A sum of squares for spinless fermions on a tree of seven sites

The c are fermion operators, and n = c†c. There are N particles. Enclose the lowest eigenvalue E₀ of
  H = 2n₁n₂ − n₂n₃ − n₃n₄ − n₃n₅ + 2n₄n₆ + 2n₅n₇ − (c†₁c₂ + c†₂c₃ + c†₃c₄ + c†₃c₅ + c†₄c₆ + c†₅c₇ + h.c.); N = 2

The aim is to write the energy as a constant plus squares A†A, whose means cannot be negative. H is unchanged by complex conjugation and the site permutations (1 6 7)(2 4 5) and (1 6)(2 4). Average the ground state over the group that these generate, and write ≃ between operators that then have equal means. Then H ≃ −6c†₁c₂ − 6c†₂c₃ + 6n₁n₂ − 3n₂n₃. Take
  A₁ = 4c₂ − 8c₃ + 3c₄ + 4c₅ − 4n₁c₂ + 3n₅c₃ − 3n₆c₄ − 3n₇c₅
    A₁†A₁ = 16n₂ + 64n₃ + 9n₄ + 16n₅ − 16n₁n₂ − 39n₃n₅ − 9n₄n₆ − 15n₅n₇ − (32c†₂c₃ − 12c†₂c₄ − 16c†₂c₅ + 24c†₃c₄ + 32c†₃c₅ − 12c†₄c₅ − 32n₁c†₂c₃ + 12n₁c†₂c₄ + 16n₁c†₂c₅ − 12n₅c†₂c₃ − 9n₅c†₃c₄ + 12n₆c†₂c₄ − 24n₆c†₃c₄ + 12n₆c†₄c₅ + 12n₇c†₂c₅ − 24n₇c†₃c₅ + 9n₇c†₄c₅ + 12n₁n₅c†₂c₃ − 12n₁n₆c†₂c₄ − 12n₁n₇c†₂c₅ + 9n₅n₆c†₃c₄ − 9n₆n₇c†₄c₅ + h.c.) ≃ 41n₂ + 64n₃ − 176c†₂c₃ + 80c†₂c₄ − 40n₁n₂ − 39n₂n₃ + 160n₁c†₂c₃ − 146n₁c†₂c₄ + 42n₂c†₃c₄ − 42n₁n₄c†₂c₃ + 66n₁n₆c†₂c₄
  A₂ = 4c†₂ + 4c†₃ + 3c†₄ + 4c†₅ − 4n₁c†₂ + n₃c†₄ − n₃c†₅ + 3n₄c†₃ − 3n₆c†₄ − 3n₇c†₅
    A₂†A₂ = 57 − 16n₁ − 16n₂ − 16n₃ + 24n₄ − 16n₅ − 9n₆ − 15n₇ + 16n₁n₂ − 40n₃n₄ + 7n₃n₅ − 6n₃n₆ + 6n₃n₇ + 9n₄n₆ + 15n₅n₇ + 6n₃n₄n₆ − 6n₃n₅n₇ − (16c†₂c₃ + 12c†₂c₄ + 16c†₂c₅ + 28c†₃c₄ + 12c†₃c₅ + 12c†₄c₅ − 16n₁c†₂c₃ − 12n₁c†₂c₄ − 16n₁c†₂c₅ + 4n₃c†₂c₄ − 4n₃c†₂c₅ + 12n₄c†₂c₃ + 9n₄c†₃c₅ − 12n₆c†₂c₄ − 21n₆c†₃c₄ − 12n₆c†₄c₅ − 12n₇c†₂c₅ − 12n₇c†₃c₅ − 9n₇c†₄c₅ − 4n₁n₃c†₂c₄ + 4n₁n₃c†₂c₅ − 12n₁n₄c†₂c₃ + 12n₁n₆c†₂c₄ + 12n₁n₇c†₂c₅ + 3n₃n₆c†₄c₅ − 3n₃n₇c†₄c₅ − 9n₄n₇c†₃c₅ + 9n₆n₇c†₄c₅ + h.c.) ≃ 57 − 40n₁ − 8n₂ − 16n₃ − 112c†₂c₃ − 80c†₂c₄ + 40n₁n₂ − 33n₂n₃ + 98n₁c†₂c₃ + 146n₁c†₂c₄ − 42n₂c†₃c₄ + 42n₁n₄c†₂c₃ − 66n₁n₆c†₂c₄
  A₃ = 4n₄ + 7n₆ − 3c†₄c₃ − 5c†₆c₄ − 3n₃n₄
    A₃†A₃ = 9n₃ + 41n₄ + 49n₆ − 24n₃n₄ + 31n₄n₆ − 42n₃n₄n₆ − (12c†₃c₄ + 35c†₄c₆ + 21n₆c†₃c₄ + h.c.) ≃ 49n₁ + 41n₂ + 9n₃ − 70c†₁c₂ − 24c†₂c₃ + 31n₁n₂ − 24n₂n₃ − 42n₁c†₂c₃ − 42n₁n₂n₃
  (Σn − 2) ≃ −2 + 3n₁ + 3n₂ + n₃, whose mean is 0
Let W = A₁†A₁ + A₂†A₂ + 6A₃†A₃ − 93(Σn − 2), and compare it with the energy term by term:
operator | coefficient in W | in 72H
c†₁c₂ | 6·(−70) = −420 | −432
c†₂c₃ | −176 − 112 + 6·(−24) = −432 | −432
n₁n₂ | −40 + 40 + 6·31 = 186 | 432
n₂n₃ | −39 − 33 + 6·(−24) = −216 | −216
n₃ | 64 − 16 + 6·9 − 93 = 9 | 0
n₁c†₂c₃ | 160 + 98 + 6·(−42) = 6 | 0
n₂ | 41 − 8 + 6·41 − 93·3 = 0 | 0
c†₂c₄ | 80 − 80 = 0 | 0
n₁c†₂c₄ | −146 + 146 = 0 | 0
n₂c†₃c₄ | 42 − 42 = 0 | 0
n₁n₄c†₂c₃ | −42 + 42 = 0 | 0
n₁n₆c†₂c₄ | 66 − 66 = 0 | 0
n₁ | −40 + 6·49 − 93·3 = −25 | 0
n₁n₂n₃ | 6·(−42) = −252 | 0
1 | 57 − 93·(−2) = 243 | 0
So 72H ≃ W − 243 + 25n₁ − 9n₃ − 12c†₁c₂ + 246n₁n₂ − 6n₁c†₂c₃ + 252n₁n₂n₃. As ⟨W⟩ ≥ 0 and products of n's have means in [0, 1] and the other terms in [−½, ½], E₀ ≥ (−243 − 9 − 6 − 3)/72 = −29/8 = −3.625.

For an upper bound, take the product (unnormalized; a ket lists its sites' occupations, and its own creation operators stand in the order of those sites):
  |0⟩ on site 1
  |101000⟩ − |100100⟩ + |100010⟩ − |100001⟩ + 3|011000⟩ − 3|010100⟩ + 2|010010⟩ − 2|010001⟩ − 3|001100⟩ − 2|001001⟩ + 2|000110⟩ − |000011⟩ on sites 2, 3, 4, 5, 6 and 7, with ⟨c†₂c₃⟩ = 5/24, ⟨c†₃c₄⟩ = ⟨c†₃c₅⟩ = 13/48, ⟨c†₄c₆⟩ = ⟨c†₅c₇⟩ = 5/16, ⟨n₂⟩ = 1/12, ⟨n₂n₃⟩ = ⟨n₄n₆⟩ = ⟨n₅n₇⟩ = 0, ⟨n₃n₄⟩ = ⟨n₃n₅⟩ = 3/16
The blocks are created one after another. Between two of them, hopping has mean 0, and densities are independent. This gives −2·(5/24) − 4·(13/48) − 4·(5/16) = −11/4 from the hopping and −2·(3/16) = −3/8 from the interaction. So ⟨H⟩ = −25/8 = −3.125.

Hence −3.625 ≤ E₀ ≤ −3.125, a gap of 18% of the energy that the trial state gains by hopping (2.75). Numerically (uncertified) E₀ ≈ −3.2289, so the lower bound has 79% of the slack. Of the unrounded lower bound's slack in the ground state, in shares rounded to add up, the squares in turn hold 7%, 14%, 26%, and the leftover terms 53%.